Density inequalities against level counting for Og

In atomic units and in the continuum, 118 electrons around a fixed charge 118 have H = Σ (pᵢ²/2 − 118/rᵢ) + Σ 1/rᵢⱼ, with 6903 pairs. Bound the lowest energy E.

Final and intermediate bounds are rounded outwards (lower ones down, upper ones up) unless marked ≈, with the constant K rounded down. Gaps come from the printed bounds.

1. No repulsion. The kinetic energy at density ρ is at least K∫ρ^(5/3) (Lieb–Thirring), with K = 2.23 (Frank, Hundertmark, Jex and Nam), and Kρ^(5/3) − Wρ ≥ −cW₊^(5/2) with c = 0.4(0.6/K)^(3/2). Here c ≤ 0.0559. Write 118/r = W + 118/0.4, so that W > 0 only for r < 0.4 and ∫W₊^(5/2) = (5π²/4)·118^(5/2)·√0.4 ≤ 1181000. Then E ≥ −0.0559·1181000 − 118·118/0.4 ≥ −100900.

2. Screening. By Lieb and Oxford, Σ 1/rᵢⱼ averages at least the Hartree energy D less 1.68∫ρ^(4/3). Since 1.68ρ^(4/3) ≤ 0.05ρ^(5/3) + 0.84²ρ/0.05, that costs 0.84²·118/0.05 ≤ 1666 and leaves K = 2.18, with c ≤ 0.0578. By convexity D ≥ ∫ρu/r − ½∫u′²dr for any u(r) with u(0) = 0.
Take u = 118 − 118(1 − x)² for x = r/0.37 below 1, and u = 118 beyond. Then (118 − u)/r = W, with W = 118(1 − x)²/r inside and W = 0 outside.
½∫u′²dr = (118²·4/3)/0.74 ≤ 25090 and ∫W₊^(5/2) = 4π·(512/693)·118^(5/2)·√0.37 ≤ 854200, so
E ≥ −0.0578·854200 − 25090 − 1666 ≥ −76200.
With u = 118 − 118e^(−6.8r) the potential left over has rW = 118e^(−6.8r).
½∫u′²dr = 118²·6.8/4 ≤ 23680 and ∫W₊^(5/2) = 4π·118^(5/2)·√(π/17) ≤ 817100, so
E ≥ −0.0578·817100 − 23680 − 1666 ≥ −72600.

3. Counting levels instead. Without repulsion the electrons fill the shells −6962/n² as 2, 8, 18, 32, 50, 8, and E ≥ −6962·(2 + 8/4 + 18/9 + 32/16 + 50/25 + 8/36) = −640504/9 ≥ −71200.

4. A trial state. For this bound, take the filling 1s² 2p⁶ 2s² 3d¹⁰ 3s² 3p⁶ 4f¹⁴ 4s² 4p⁶ 4d¹⁰ 5g¹⁸ 5s² 5p⁶ 5d¹⁰ 5f¹⁴ 6h⁸, which needn't be the atom's own. Average over determinants and drop exchange. By Newton's theorem each pair repels by at most ⟨1/r⟩ of its later member, so each subshell sees a point charge Z* and can be hydrogenic. Within a nodeless one there is a further factor 1 − C(4n, 2n)/16ⁿ, at most 5/8 for 1s, 0.73 for 2p, 0.78 for 3d, 0.81 for 4f, 0.83 for 5g and 0.84 for 6h. Some combination of hydrogenic 4f and 5f is orthogonal to the 4f already chosen, and serves as 5f with energy at most −Z*²/50; likewise for 2s, 3s, 3p, 4s, 4p, 4d, 5s, 5p and 5d.
1s²: Z* = 118 − 5/16 = 117.6875, energy −2·117.6875²/2 ≤ −13850
2p⁶: Z* = 118 − 2 − 2.5·0.73 = 114.175, energy −6·114.175²/8 ≤ −9776
2s²: Z* = 118 − 8 − 0.5 = 109.5, energy −2·109.5²/8 ≤ −2997
3d¹⁰: Z* = 118 − 10 − 4.5·0.78 = 104.49, energy −10·104.49²/18 ≤ −6065
3s²: Z* = 118 − 20 − 0.5 = 97.5, energy −2·97.5²/18 ≤ −1056
3p⁶: Z* = 118 − 22 − 2.5 = 93.5, energy −6·93.5²/18 ≤ −2914
4f¹⁴: Z* = 118 − 28 − 6.5·0.81 = 84.735, energy −14·84.735²/32 ≤ −3141
4s²: Z* = 118 − 42 − 0.5 = 75.5, energy −2·75.5²/32 ≤ −356
4p⁶: Z* = 118 − 44 − 2.5 = 71.5, energy −6·71.5²/32 ≤ −958
4d¹⁰: Z* = 118 − 50 − 4.5 = 63.5, energy −10·63.5²/32 ≤ −1260
5g¹⁸: Z* = 118 − 60 − 8.5·0.83 = 50.945, energy −18·50.945²/50 ≤ −934
5s²: Z* = 118 − 78 − 0.5 = 39.5, energy −2·39.5²/50 ≤ −62
5p⁶: Z* = 118 − 80 − 2.5 = 35.5, energy −6·35.5²/50 ≤ −151
5d¹⁰: Z* = 118 − 86 − 4.5 = 27.5, energy −10·27.5²/50 ≤ −151
5f¹⁴: Z* = 118 − 96 − 6.5 = 15.5, energy −14·15.5²/50 ≤ −67
6h⁸: Z* = 118 − 110 − 3.5·0.84 = 5.06, energy −8·5.06²/72 ≤ −2.8
The sum is −43740.8, and rounding up, E ≤ −43700.

Result: −71200 ≤ E ≤ −43700. Relative to the trial state's total binding, 43700, the gaps are 131% (Lieb–Thirring), 74.4% (quadratic screening), 66.1% (exponential screening) and 62.9% (bare shells). A numerical mean field gives −46300 (uncertified), 24900 above the lower bound and 2600 below the upper. Steps 1 and 3 bound the same operator, and step 1 is 29700 lower. With its radius retuned it scales as 1/K, so the semiclassical K = 2.871 would give −100900·2.23/2.871 ≈ −78400. Screening wins back 28300, which is less than that loss of 29700.